Ground-state bootstrap of three planar rotors with gear-like coupling

The angles φⱼ have period 2π, and nⱼ = −i ∂/∂φⱼ has no cut-off. H = 0.5n₁² + 0.5n₂² + n₃² + V, with
  V = −cos φ₁ − cos φ₂ − cos φ₃ − 6 cos(φ₂ + φ₃) − 6 cos(2φ₁ + φ₃).
Bound the ground energy E₀ on both sides.

Bounds, including derived ones, are rounded outwards (lower ones down, upper ones up). Gaps and growth factors come from the printed numbers.

The ground state is invariant under (φ₁, φ₂, φ₃) → (−φ₁, −φ₂, −φ₃). For an angle θ, write i[H, θ] = 2κm with [θ, m] = i, and V′ = i[m, V]. The stationarity of m sin tθ is the recursion 2κt⟨m cos tθ m⟩ = ⟨V′ sin tθ⟩ − ½κt³⟨cos tθ⟩. For instance, at t = 1:
  θ = 2φ₁ + φ₃: κ = 3, m = (n₁ + n₃)/3, V′ = (sin φ₁ + sin φ₃ + 6 sin(φ₂ + φ₃) + 18 sin(2φ₁ + φ₃))/3
    ⟨m cos θ m⟩ = (18 + ⟨cos 2φ₁⟩ + ⟨cos(φ₁ + φ₃)⟩ − 9⟨cos(2φ₁ + φ₃)⟩ + 6⟨cos(2φ₁ − φ₂)⟩ − ⟨cos(3φ₁ + φ₃)⟩ − ⟨cos(2φ₁ + 2φ₃)⟩ − 6⟨cos(2φ₁ + φ₂ + 2φ₃)⟩ − 18⟨cos(4φ₁ + 2φ₃)⟩)/36
  θ = φ₁: κ = 0.5, m = n₁, V′ = sin φ₁ + 12 sin(2φ₁ + φ₃)
    ⟨m cos θ m⟩ = 0.5 − 0.25⟨cos φ₁⟩ − 0.5⟨cos 2φ₁⟩ + 6⟨cos(φ₁ + φ₃)⟩ − 6⟨cos(3φ₁ + φ₃)⟩
  θ = φ₂ + φ₃: κ = 1.5, m = (n₂ + 2n₃)/3, V′ = (sin φ₂ + 2 sin φ₃ + 18 sin(φ₂ + φ₃) + 12 sin(2φ₁ + φ₃))/3
    ⟨m cos θ m⟩ = (36 + 4⟨cos φ₂⟩ + 2⟨cos φ₃⟩ − 9⟨cos(φ₂ + φ₃)⟩ + 24⟨cos(2φ₁ − φ₂)⟩ − 2⟨cos(2φ₂ + φ₃)⟩ − 4⟨cos(φ₂ + 2φ₃)⟩ − 36⟨cos(2φ₂ + 2φ₃)⟩ − 24⟨cos(2φ₁ + φ₂ + 2φ₃)⟩)/36

For a real periodic F, H is the local energy ε = (H exp F)/exp F plus a positive form in the operators ∂ⱼ − ∂ⱼF. Take
  F = 1.2 cos φ₁ + cos φ₂ + 0.6 cos φ₃ + 0.9 cos(φ₂ + φ₃) + 0.7 cos(2φ₁ + φ₃)
  ∂₁F = −1.2 sin φ₁ − 1.4 sin(2φ₁ + φ₃)
  ∂₂F = −sin φ₂ − 0.9 sin(φ₂ + φ₃)
  ∂₃F = −0.6 sin φ₃ − 0.9 sin(φ₂ + φ₃) − 0.7 sin(2φ₁ + φ₃)
  ε = −2.1325 − 0.4 cos φ₁ − 1.04 cos φ₂ − 0.85 cos φ₃ − 0.06 cos 2φ₁ − 0.84 cos(φ₁ + φ₃) + 0.25 cos 2φ₂ − 4.65 cos(φ₂ + φ₃) + 0.18 cos 2φ₃ − 3.9 cos(2φ₁ + φ₃) − 0.63 cos(2φ₁ − φ₂) + 0.45 cos(2φ₂ + φ₃) + 0.54 cos(φ₂ + 2φ₃) + 0.84 cos(3φ₁ + φ₃) + 0.42 cos(2φ₁ + 2φ₃) + 0.6075 cos(2φ₂ + 2φ₃) + 0.63 cos(2φ₁ + φ₂ + 2φ₃) + 0.735 cos(4φ₁ + 2φ₃)
A sum of squares proves ε ≥ −10.48, so E₀ ≥ −10.48.

At level L, an operator O combines products of up to L of V's exponentials, and of up to L − 1 with one nⱼ. Every state has ⟨O†O⟩ ≥ 0, and the ground state is stationary and has ⟨O†[H, O]⟩ ≥ 0 too. The least and greatest ⟨H⟩ that they allow bound E₀, by exactly checked semidefinite duals. The gap is from the lower bound to the best trial energy, relative to the zero-point energy, E₀ − min V ≈ 5.38.

L | operators | lower, from ⟨O†O⟩ alone | lower | upper | gap | seconds
1 | 14 | −10.03 | −9.97 | none | 0.065 | 0.1
2 | 84 | −9.6297 | −9.6240 | −7.20 | 3.0×10⁻⁴ | 26

Trial states give E₀ ≤ −9.03 (a product state) and E₀ ≤ −9.6224 (all |nⱼ| ≤ 13). With constraints left out at level 2:

restriction | lower | distance from the best trial energy grows by
no exponential multiplies an nⱼ | −9.663 | ×25
no new operator uses φ₁ | −9.6301 | ×4.8
no new operator uses φ₂ | −9.6257 | ×2.1

The constraints bound other means too. The last two columns are uncertified.

mean of | certified at level 2, with ⟨H⟩ ≤ the trial energy | an optimum of ⟨O†O⟩ ≥ 0 at level 1 | product state
cos(2φ₁ + φ₃) | [0.7584, 0.7595] | 0.77 | 0.71
cos(φ₂ + φ₃) | [0.83663, 0.83727] | 0.84 | 0.81
cos φ₁ | [0.9153, 0.9183] | 0.91 | 0.94
cos φ₂ | [0.8398, 0.8414] | 0.82 | 0.90

O = −0.6 sin φ₁ − sin φ₂ + 0.4 sin φ₃ + 0.1 sin(2φ₁ + φ₃) has zero mean, ⟨O[H, O]⟩ ≤ 0.63 and ⟨O²⟩ ≥ 0.579, so E₁ − E₀ ≤ 1.089 (diagonalization gives 1.032). The harmonic approximation min V + ½Σω, with min V ≈ −15 and ω ≈ 1.13, 3.63, 6.60, gives −9.32, which is provably too high.